At which order in the interaction does each density-matrix bound fail? Nitryl fluoride (NO₂F), (6e, 5o)

The model geometry is planar C2v, with these bond lengths in Å: N–F 1.43; each N–O 1.17. Angle: O1–N–O2 135°. H is the Coulomb Hamiltonian of 6 electrons in the 5 active orbitals of a ¹A₁ CASSCF/def2-SVP solution, with 13 inner orbitals (7 a₁, 1 b₁, 5 b₂) kept full. The orbitals listed are the canonical Hartree–Fock orbitals of this H. This finite model is defined by its integrals in double precision, and its lower bounds say nothing about the continuum.

Orbitals (C2v labels; main atomic weights):
1 (a₁): σ(N–F); F 2p 65%, N 2p 24%
2 (b₁): π(N–O); N 2p 53%, O 2p 45%
3 (a₂): nonbonding π; O 2p 99%
4 (b₁): π*(N–O); O 2p 51%, N 2p 46%
5 (a₁): σ*(N–F); N 2p 34%, F 2p 32%, N 2s 15%

The determinant Φ with occupations |22200⟩ lies at −303.1586 hartree. E is H's lowest singlet eigenvalue, in millihartree (mEh) from there, and −E will be called the correlation energy. Now let F be Φ's Fock operator and H(λ) = F + λ(H − F), with integrals again in double precision. E(λ) is its lowest singlet eigenvalue minus ⟨Φ|H(λ)|Φ⟩. How do the lower bounds on E(λ)/λ² depend on λ?

Energy bounds are rounded outwards (lower ones down, upper ones up). The gaps and percentages that follow come from the printed numbers, and are rounded up where marked ≤.

⟨H⟩ is linear in the one- and two-electron density matrices (the moments), so its minimum under conditions that every state obeys is a lower bound, here certified in interval arithmetic. The minimizing moments are called the optimum. With annihilators a, occupations n = a†a and their total N, ⟨B†B⟩ ≥ 0 for any linear combination B of monomials aa (D), a†a† (Q) or a†a (G). For aaa (T1) or a†aa (T2), the three-electron terms cancel in ⟨B†B + BB†⟩ ≥ 0. The moments are spin-invariant, and obey the sum rules ⟨X(N − 6)⟩ = ⟨XS_z⟩ = 0 for X = 1 or a†a.

The orbital energies are −881, −835, −525, 121, 308 mEh. As λ → 0, E/λ² tends to the MP2 energy. In it, moving electrons i,j → a,b gives −c(x² + y² − xy)/Δ, with the repulsion integrals x = (i,a|j,b) and y = (i,b|j,a), the rise Δ in orbital energies, and c = 1, 2 or 4 orderings of the indices. The largest terms are:
1,1 → 5,5: (1,5|1,5) = 242, so −242²/2378 = −24.6
3,3 → 4,4: (3,4|3,4) = 168, so −168²/1292 = −21.8
2,2 → 4,4: (2,4|2,4) = 130, so −130²/1912 = −8.8
1,2 → 4,5: (1,4|2,5) = 12 and (1,5|2,4) = 46, so −4×(12² + 46² − 12×46)/2145 = −3.2
From unrounded integrals, all terms add up to −58.74 (uncertified).

Bounds on E/λ², from above by the numerically exact full-CI state Ψ, with each gap as a share of that correlation energy. Pauli caps each spin orbital at one electron, and – was not solved.
λ | weight of Φ | upper | D+Pauli | DQ | DG | DQG | DQG+T1 | DQG+T1+T2
1/32 | 0.99997 | −59.3639 | −31299 (52624%) | −104.5 (76%) | −62.55 (5.4%) | −60.381 (1.7%) | −59.3679 (0.0067%) | –
1/16 | 0.99986 | −60.0040 | −15766 (26175%) | −105.3 (75%) | −63.32 (5.5%) | −61.035 (1.7%) | −60.0082 (0.0070%) | –
1/8 | 0.9994 | −61.3277 | −8001 (12946%) | −106.8 (74%) | −64.96 (5.9%) | −62.389 (1.7%) | −61.3342 (0.011%) | −61.3279 (≤ 0.00033%)
1/4 | 0.9975 | −64.1631 | −4119 (6320%) | −110.1 (72%) | −68.70 (7.1%) | −65.292 (1.8%) | −64.1824 (0.030%) | −64.1633 (≤ 0.00032%)
1/2 | 0.9878 | −70.7129 | −2179 (2981%) | −117.6 (66%) | −78.04 (10%) | −72.017 (1.8%) | −70.8026 (0.13%) | −70.7156 (0.0038%)
1 | 0.922 | −88.7161 | −1202 (1255%) | −137.5 (55%) | −108.24 (22%) | −90.670 (2.2%) | −89.291 (0.65%) | −88.7519 (0.040%)
2 | 0.295 | −155.3980 | −698 (349%) | −246.6 (59%) | −211.4 (36%) | −159.22 (2.5%) | −156.359 (0.62%) | −155.4249 (0.017%)
−1/2 | 0.9939 | −50.2996 | −2688 (5244%) | −95.2 (89%) | −52.91 (5.2%) | −51.170 (1.7%) | −50.4282 (0.26%) | −50.2998 (≤ 0.00040%)
−1 | 0.981 | −44.0516 | −1489 (3280%) | −88.5 (101%) | −46.51 (5.6%) | −44.902 (1.9%) | −44.295 (0.55%) | −44.0532 (0.0036%)
seconds at λ = 1 | – | – | 0.01 | 0.02 | 0.04 | 0.05 | 0.07 | 0.2

If a gap in E goes as λᵖ, then doubling λ multiplies the gap in E/λ² by 2ᵖ⁻².
conditions | λ | p
D+Pauli | 1/32 to 1/16 | 2 + log₂(15705.996/31239.6361) = 1.0
DQ | 1/32 to 1/16 | 2 + log₂(45.296/45.1361) = 2.0
DG | 1/32 to 1/16 | 2 + log₂(3.316/3.1861) = 2.1
DQG | 1/32 to 1/16 | 2 + log₂(1.031/1.0171) = 2.0
DQG+T1 | 1/32 to 1/16 | 2 + log₂(0.0042/0.0040) = 2.1
DQG+T1+T2 | 1/2 to 1 | 2 + log₂(0.0358/0.0027) = 5.7
To judge by these couplings: D+Pauli fails already at first order; DQ, DG, DQG and DQG+T1 get the second-order (MP2) term wrong; DQG+T1+T2 has an error that falls much faster than λ².

An eigenvalue is the least value of a condition's mean square over B with coefficients of norm 1. These are uncertified, like the moments below (– if above −10⁻⁵).
λ | 1/8 | 1/4 | 1/2 | 1 | 2 | −1/2 | −1
G at the DQ optimum | −0.0020 | −0.0085 | −0.038 | −0.18 | −1.0 | −0.023 | −0.072
T1 at the DQG optimum | −0.00002 | −0.00009 | −0.00042 | −0.0024 | −0.041 | −0.00023 | −0.00065
T2 at the DQG optimum | −0.00003 | −0.00015 | −0.00071 | −0.0040 | −0.085 | −0.00037 | −0.0011

At λ = 1/4, the DQ optimum violates G, for example on orbital 5 [σ*(N–F)]. For B = a†₅↑a₅↓, B†B = (1−n₅↑)n₅↓ = n₅↓ − n₅↑n₅↓ has the mean 0.0001 in Ψ, but −0.0010 in that optimum.

At λ = 1/4, the DQG optimum violates T1, for example on orbitals 1 [σ(N–F)], 2 [π(N–O)] and 5 [σ*(N–F)]. Take B₁ = a₅↓a₂↑a₁↑ and B₂ = a₅↑a₂↓a₁↑ (braces are anticommutators).
rounded mean of | Ψ | DQG
{B₁†, B₁} = n₁↑n₂↑n₅↓ + (1−n₁↑)(1−n₂↑)(1−n₅↓) = 1 − n₁↑ − n₂↑ − n₅↓ + n₁↑n₂↑ + n₁↑n₅↓ + n₂↑n₅↓ | 0.000031 | 0.000000
{B₂†, B₂} = n₁↑n₂↓n₅↑ + (1−n₁↑)(1−n₂↓)(1−n₅↑) | 0.000006 | 0.000000
{B₁†, B₂} = [n₁↑ + (1−n₁↑)]a†₂↑a†₅↓a₅↑a₂↓ = a†₂↑a†₅↓a₅↑a₂↓ | 0.000013 | 0.000036
In the last column B₁ has a mean square of about zero, which by Cauchy–Schwarz leaves no room for such a cross term. For B = B₁ − B₂, ⟨B†B + BB†⟩ = 0.000000 + 0.000000 − 2×0.000036 = −0.000072, against 0.000011 in Ψ.

At λ = 2, the DQ optimum violates G, for example on orbitals 1 [σ(N–F)], 4 [π*(N–O)] and 5 [σ*(N–F)]. Take B₁ = a†₅↑a₄↓ and B₂ = a†₁↑a₄↓.
rounded mean of | Ψ | DQ
B₁†B₁ = n₄↓(1−n₅↑) = n₄↓ − n₄↓n₅↑ | 0.439 | 0.277
B₂†B₂ = (1−n₁↑)n₄↓ = n₄↓ − n₁↑n₄↓ | 0.109 | −0.070
B₁†B₂ = −n₄↓a†₁↑a₅↑ | −0.010 | −0.357
The last column's −0.070 for B₂ is already impossible, and the cross term makes it worse. For B = B₁ + B₂, ⟨B†B⟩ = 0.277 − 0.070 − 2×0.357 = −0.507, against 0.528 in Ψ.

At λ = 2, the DQG optimum violates T1, for example on orbitals 1 [σ(N–F)] and 5 [σ*(N–F)]. For B = a₅↓a₅↑a₁↑, {B†, B} = n₁↑n₅↑n₅↓ + (1−n₁↑)(1−n₅↑)(1−n₅↓) = 1 − n₁↑ − n₅↑ − n₅↓ + n₁↑n₅↑ + n₁↑n₅↓ + n₅↑n₅↓ has the mean 0.001 in Ψ, but −0.020 in that optimum.

At λ = −1, the DG optimum violates Q, for example on orbitals 2 [π(N–O)], 3 [nonbonding π] and 4 [π*(N–O)]. Take B₁ = a†₄↑a†₄↓, B₂ = a†₃↑a†₃↓ and B₃ = a†₂↑a†₂↓.
rounded mean of | Ψ | DG
B₁†B₁ = (1−n₄↑)(1−n₄↓) = 1 − n₄↑ − n₄↓ + n₄↑n₄↓ | 0.9867 | 0.9867
B₂†B₂ = (1−n₃↑)(1−n₃↓) = 1 − n₃↑ − n₃↓ + n₃↑n₃↓ | 0.0090 | 0.0086
B₃†B₃ = (1−n₂↑)(1−n₂↓) = 1 − n₂↑ − n₂↓ + n₂↑n₂↓ | 0.0029 | 0.0028
B₁†B₂ = a₄↓a₄↑a†₃↑a†₃↓ = a†₃↑a†₃↓a₄↓a₄↑ | 0.0940 | 0.0959
B₁†B₃ = a₄↓a₄↑a†₂↑a†₂↓ = a†₂↑a†₂↓a₄↓a₄↑ | 0.0531 | 0.0599
B₂†B₃ = a₃↓a₃↑a†₂↑a†₂↓ = a†₂↑a†₂↓a₃↓a₃↑ | 0.0051 | 0.0017
For B = B₁ − 5B₂ − 5B₃, the last column gives ⟨B†B⟩ = 0.9867 + 25×0.0086 + 25×0.0028 − 10×0.0959 − 10×0.0599 + 50×0.0017 = −0.2013, against 0.0682 in Ψ.

The DQ gap is 2.5 times the DG gap with repulsion (λ = 1), and 18 times it with attraction (λ = −1).